The two lowest S° levels of three bosons on a centre of charge 6, by Lehmann's method

Three identical spinless bosons of unit mass and charge −1 move around a fixed charge Z = 6. In the continuum and in atomic units, H = Σᵢ(pᵢ²/2 − 6/rᵢ) + Σᵢ<ⱼ 1/rᵢⱼ. The sector S° has L = 0 and odd parity, with multiplets at E₁ ≤ E₂ ≤ …. Enclose E₁ and E₂.

Bounds and ranges are rounded outwards (lower ends down, upper ends up), with c and η rounded up. Gaps and the last table's ranges come from the printed numbers.

For a large nuclear charge Z, first-order perturbation theory gives:
order as Z → ∞ | configuration | energy | at Z = 6
1 | 94.5% 2p3p4p and 5.5% 2p3d4d | −(61/288)Z² + 0.1716Z | −6.60
2 | 94.5% 2p3d4d and 5.5% 2p3p4p | −(61/288)Z² + 0.1996Z | −6.43
3 | 96.5% 2p3p5p and 3.5% 2p3d5d | −(361/1800)Z² + 0.1447Z | −6.35

Lehmann's method needs a proved count of the S° levels below some ρ. Bazley's inequality 1/r₁₂ ≥ P(P r₁₂ P)⁻¹P gives solvable Hamiltonians below H, where P projects on pairs from a set of hydrogenic and compact Slater-type orbitals. All omitted orbitals of each l are lowered to the first of them (marked ≥) and feel no repulsion, so the lowest state that uses one is infinitely degenerate, and caps every bound.
orbitals | states | cap (core + omitted orbitals) | E₁ ≥ | E₂ ≥ | E₃ ≥
no repulsion | – | – | −7.625 | −7.625 | −7.22
2p–5p, 3d–5d | 16 | 2p + ≥4f, ≥4f at −6.750 | −6.750 | −6.750 | −6.750
2p–7p, 3d–6d, 4f | 62 | D° + ≥7d at −6.352 | −6.687 | −6.563 | −6.432
2p–7p, 3d–6d, 4f + 9 compact | 258 | D° + ≥7d at −6.336 | −6.666 | −6.538 | −6.414
2p–8p, 3d–7d, 4f + 25 compact | 1440 | Pᵉ + ≥9p at −6.256 | −6.665 | −6.531 | −6.413
2p–10p, 3d–9d, 4f–5f + 25 compact | 2365 | Pᵉ + ≥11p at −6.182 | −6.665 | −6.531 | −6.413

From above, 450 Gaussians exp(−Σ aᵢⱼ rᵢ·rⱼ) times u·(v × w), with u, v and w linear in the rᵢ, projected on S°, give E₁ ≤ −6.6638658 and E₂ ≤ −6.529151. E₁ and E₂ are at least 0.13 apart; E₂ and E₃ are at least 0.11 apart. So exactly two levels lie below ρ = −6.413.

If (H − x)(H − ρ)/(H + c) is negative on a j-dimensional trial space, with H + c > 0, at least j levels lie between x and ρ. For normalized Ritz vectors ψᵢ with values Uᵢ, the inverse is needed only on Rᵢ = (H − Uᵢ)ψᵢ, and only from above (Goerisch). Split H into kinetic and potential energy, T + V. In this sector H ≥ −6.665, so a dilation gives 0.84T + V ≥ −6.665/0.84. Hence H + c ≥ 0.16(T + 4) for c = 8.58 ≥ 0.16 × 4 + 6.665/0.84. Heat kernels then give a matrix η ≥ ⟨Rᵢ,(T + 4)⁻¹Rⱼ⟩. As (ρ + c)/0.16 ≤ 13.6, level i loses about 13.6ηᵢᵢ/(ρ − Uᵢ) while that is well below the spacings. Otherwise a higher vector's loss can drag down the levels beneath it. The proved bounds solve the whole 2×2 problem, in ball arithmetic.
10 Gaussians (0.7 s):
  U₁ = −6.643, ‖R₁‖² = 0.623, η₁₁ = 0.00949, proved E₁ ≥ −7.67
  U₂ = −6.4947, ‖R₂‖² = 0.722, η₂₂ = 0.0162, proved E₂ ≥ −7.067
30 Gaussians (2.3 s):
  U₁ = −6.6626, ‖R₁‖² = 0.189, η₁₁ = 8.07×10⁻⁴, proved E₁ ≥ −6.7189
  U₂ = −6.526, ‖R₂‖² = 0.195, η₂₂ = 0.00155, proved E₂ ≥ −6.682
80 Gaussians (6.2 s):
  U₁ = −6.66378, ‖R₁‖² = 0.0241, loss ≈ 13.6 × 6.59×10⁻⁵/0.251 = 0.0036, proved E₁ ≥ −6.66735
  U₂ = −6.5289, ‖R₂‖² = 0.0294, loss ≈ 13.6 × 1.43×10⁻⁴/0.116 = 0.017, proved E₂ ≥ −6.5455
200 Gaussians (26 s):
  U₁ = −6.663860, ‖R₁‖² = 0.00229, loss ≈ 13.6 × 5.30×10⁻⁶/0.251 = 2.9×10⁻⁴, proved E₁ ≥ −6.664147
  U₂ = −6.52914, ‖R₂‖² = 0.00238, loss ≈ 13.6 × 1.11×10⁻⁵/0.116 = 0.0013, proved E₂ ≥ −6.53044
450 Gaussians (130 s):
  U₁ = −6.6638658, ‖R₁‖² = 1.90×10⁻⁴, loss ≈ 13.6 × 4.05×10⁻⁷/0.251 = 2.2×10⁻⁵, proved E₁ ≥ −6.6638877
  U₂ = −6.529151, ‖R₂‖² = 3.83×10⁻⁴, loss ≈ 13.6 × 9.21×10⁻⁷/0.116 = 1.1×10⁻⁴, proved E₂ ≥ −6.529259

Lower bounds with 450 Gaussians, and gaps relative to binding energies of about 0.631 and 0.496:
method | E₁ | E₂
comparison Hamiltonian | −6.665 (0.18%) | −6.531 (0.37%)
Lehmann without the weight 1/(H + c) | −6.664624 (0.12%) | −6.53245 (0.67%)
one vector, ρ = the next comparison level | −6.6639047 (0.0062%) | −6.529259 (0.022%)
one vector, ρ = the bound just proved for the level above | −6.6639042 (0.0061%) | −6.529259 (0.022%)
both vectors together | −6.6638877 (0.0035%) | −6.529259 (0.022%)
For E₁, moving ρ from −6.531 to −6.413 by including the higher vector narrows the gap by a factor of 1.8.

Only a core of unnatural parity couples with a free boson to S°. The S° continuum starts at the lowest Pᵉ level of two bosons, which a separate calculation puts in [−6.032707, −6.032706]. The best enclosures follow, with each binding energy also written as 8/ν². The last two columns are the trial states', and uncertified.
i | Eᵢ | Eᵢ − E₁ | binding | ν | ⟨Σrᵢ⟩ | repulsion
1 | [−6.6638877, −6.6638658] | 0 | [0.631158, 0.631182] | [3.560145, 3.560213] | 7.81 | 0.8911
2 | [−6.529259, −6.529151] | [0.13460, 0.13474] | [0.49644, 0.49656] | [4.01383, 4.01432] | 7.54 | 0.9893